21 free fermions in a nonomino

· · A · ·
B C D E F
· G H I ·

A to I are unit squares. Spinless fermions fill the lowest 21 levels λₙ of the continuum −∇² in their union, which has hard walls. Bound each level and the total energy. Which level is sin πx sin πy?

Bounds are rounded outwards (lower ones down, upper ones up). Gaps and percentages come from the printed bounds.

With area 9, the Li–Yau bound on the sum is 2π×21²/9 ≥ 307.8. Cutting the region into rectangles, and freeing each side that isn't entirely wall, lowers every level. A rectangle's levels are π² times the sum of (half-waves/length)² along x and y:

piece | size | hard on | levels/π²
A | 1×1 | left, right, top | 1 + (1/2)² = 5/4; 1 + (3/2)² = 13/4; too high: 2² + (1/2)² = 17/4
B | 1×1 | left, bottom, top | (1/2)² + 1 = 5/4; (3/2)² + 1 = 13/4; too high: (1/2)² + 2² = 17/4
CDEGHI | 3×2 | bottom | 0 + (1/4)² = 1/16; (1/3)² + (1/4)² = 25/144; (2/3)² + (1/4)² = 73/144; 0 + (3/4)² = 9/16; (1/3)² + (3/4)² = 97/144; (2/3)² + (3/4)² = 145/144; 1 + (1/4)² = 17/16; 0 + (5/4)² = 25/16; 1 + (3/4)² = 25/16; (1/3)² + (5/4)² = 241/144; (4/3)² + (1/4)² = 265/144; (2/3)² + (5/4)² = 289/144; (4/3)² + (3/4)² = 337/144; 1 + (5/4)² = 41/16; (5/3)² + (1/4)² = 409/144; 0 + (7/4)² = 49/16; (1/3)² + (7/4)² = 457/144; too high: (4/3)² + (5/4)² = 481/144
F | 1×1 | right, bottom, top | (1/2)² + 1 = 5/4; (3/2)² + 1 = 13/4; too high: (1/2)² + 2² = 17/4

Hard partitions raise every level:

piece | size | levels/π²
A, B, F | 1×1 | 1 + 1 = 2; 1 + 2² = 5; 2² + 1 = 5; too high: 2² + 2² = 8
CDEGHI | 3×2 | (1/3)² + (1/2)² = 13/36; (2/3)² + (1/2)² = 25/36; (1/3)² + 1 = 10/9; 1 + (1/2)² = 5/4; (2/3)² + 1 = 13/9; 1 + 1 = 2; (4/3)² + (1/2)² = 73/36; (1/3)² + (3/2)² = 85/36; (2/3)² + (3/2)² = 97/36; (4/3)² + 1 = 25/9; (5/3)² + (1/2)² = 109/36; 1 + (3/2)² = 13/4; (5/3)² + 1 = 34/9; (4/3)² + (3/2)² = 145/36; (1/3)² + 2² = 37/9; 2² + (1/2)² = 17/4; (2/3)² + 2² = 40/9; 1 + 2² = 5; 2² + 1 = 5; too high: (5/3)² + (3/2)² = 181/36

Crouzeix–Raviart levels μₙ on triangles of diameter at most h give 1/λₙ ≤ 1/μₙ + (0.1893h)² (Liu). This proves λ₂₅ ≥ 44.8, which lets the Lehmann–Goerisch method turn 24 piecewise polynomial Ritz functions into lower bounds. Level by level, there are four lower bounds and two upper ones:

n | ≥ cut | ≥ enclosing 5×3 box | ≥ Liu | ≥ Lehmann | ≤ Ritz | ≤ partitioned
1 | 0.61 | 1.49 | 3.14 | 3.1646 | 3.1647 | 3.57
2 | 1.71 | 2.67 | 6.18 | 6.2197 | 6.2198 | 6.86
3 | 5.00 | 4.64 | 9.07 | 9.1622 | 9.1623 | 10.97
4 | 5.55 | 4.78 | 9.88 | 9.9704 | 9.9706 | 12.34
5 | 6.64 | 5.96 | 12.05 | 12.1371 | 12.1372 | 14.26
6 | 9.93 | 7.41 | 14.62 | 14.7180 | 14.7181 | 19.74
7 | 10.48 | 7.93 | 15.03 | 15.1503 | 15.1504 | 19.74
8 | 12.33 | 10.26 | 15.12 | 15.2207 | 15.2208 | 19.74
9 | 12.33 | 10.70 | 19.49 | 19.6748 | 19.6749 | 19.74
10 | 12.33 | 10.96 | 19.60 | 19.7392 | 19.7393 | 20.02
11 | 15.42 | 11.44 | 21.87 | 22.1086 | 22.1087 | 23.31
12 | 15.42 | 13.42 | 24.96 | 25.2001 | 25.2003 | 26.60
13 | 16.51 | 14.25 | 25.41 | 25.7559 | 25.7561 | 27.42
14 | 18.16 | 15.30 | 26.00 | 26.3441 | 26.3443 | 29.89
15 | 19.80 | 16.18 | 28.70 | 29.0615 | 29.0619 | 32.08
16 | 23.09 | 17.94 | 32.03 | 32.4863 | 32.4870 | 37.29
17 | 25.29 | 18.59 | 32.55 | 33.0218 | 33.0227 | 39.76
18 | 28.03 | 19.12 | 34.28 | 34.7987 | 34.7999 | 40.58
19 | 30.22 | 19.73 | 35.43 | 36.1125 | 36.1146 | 41.95
20 | 31.32 | 20.44 | 39.75 | 40.3872 | 40.3944 | 43.87
21 | 32.07 | 21.09 | 39.80 | 40.6728 | 40.6784 | 49.35

Below, bracketing sums the cut and partitioned columns, and the finer Liu row and the last row sum theirs. The other rows are separate runs. Rows with a polynomial degree use Lehmann–Goerisch and Ritz, on meshes that are plain or graded towards the re-entrant corners. Liu's totals are compared with the last upper bound.

method | size | total ≥ | total ≤ | gap/upper | time
bracketing | 4 and 4 pieces | 332 | 540 | 39% | –
Liu, h = 0.35 | 400 edges | 395.0 | – | 16% | 50 ms
Liu, h = 0.088 | 6784 edges | 464.9 | – | 1.3% | 1.0 s
degree 2 | 113 functions | no bound, as Ritz value 24 is 47.43 | 503.7 | – | 10 ms
degree 3 | 277 functions | 441 | 474 | 7.0% | 30 ms
degree 3, graded | 685 functions | 454 | 473 | 4.0% | 80 ms
degree 5, graded | 3141 functions | 471.106 | 471.127 | 0.0045% | 0.4 s

The function sin πx sin πy vanishes on every grid line, so 2π² = 19.739… is an exact level. Only the enclosure of λ₁₀ contains it, so it is that level, and simple. It has 9 nodal domains, where Courant's theorem allows 10.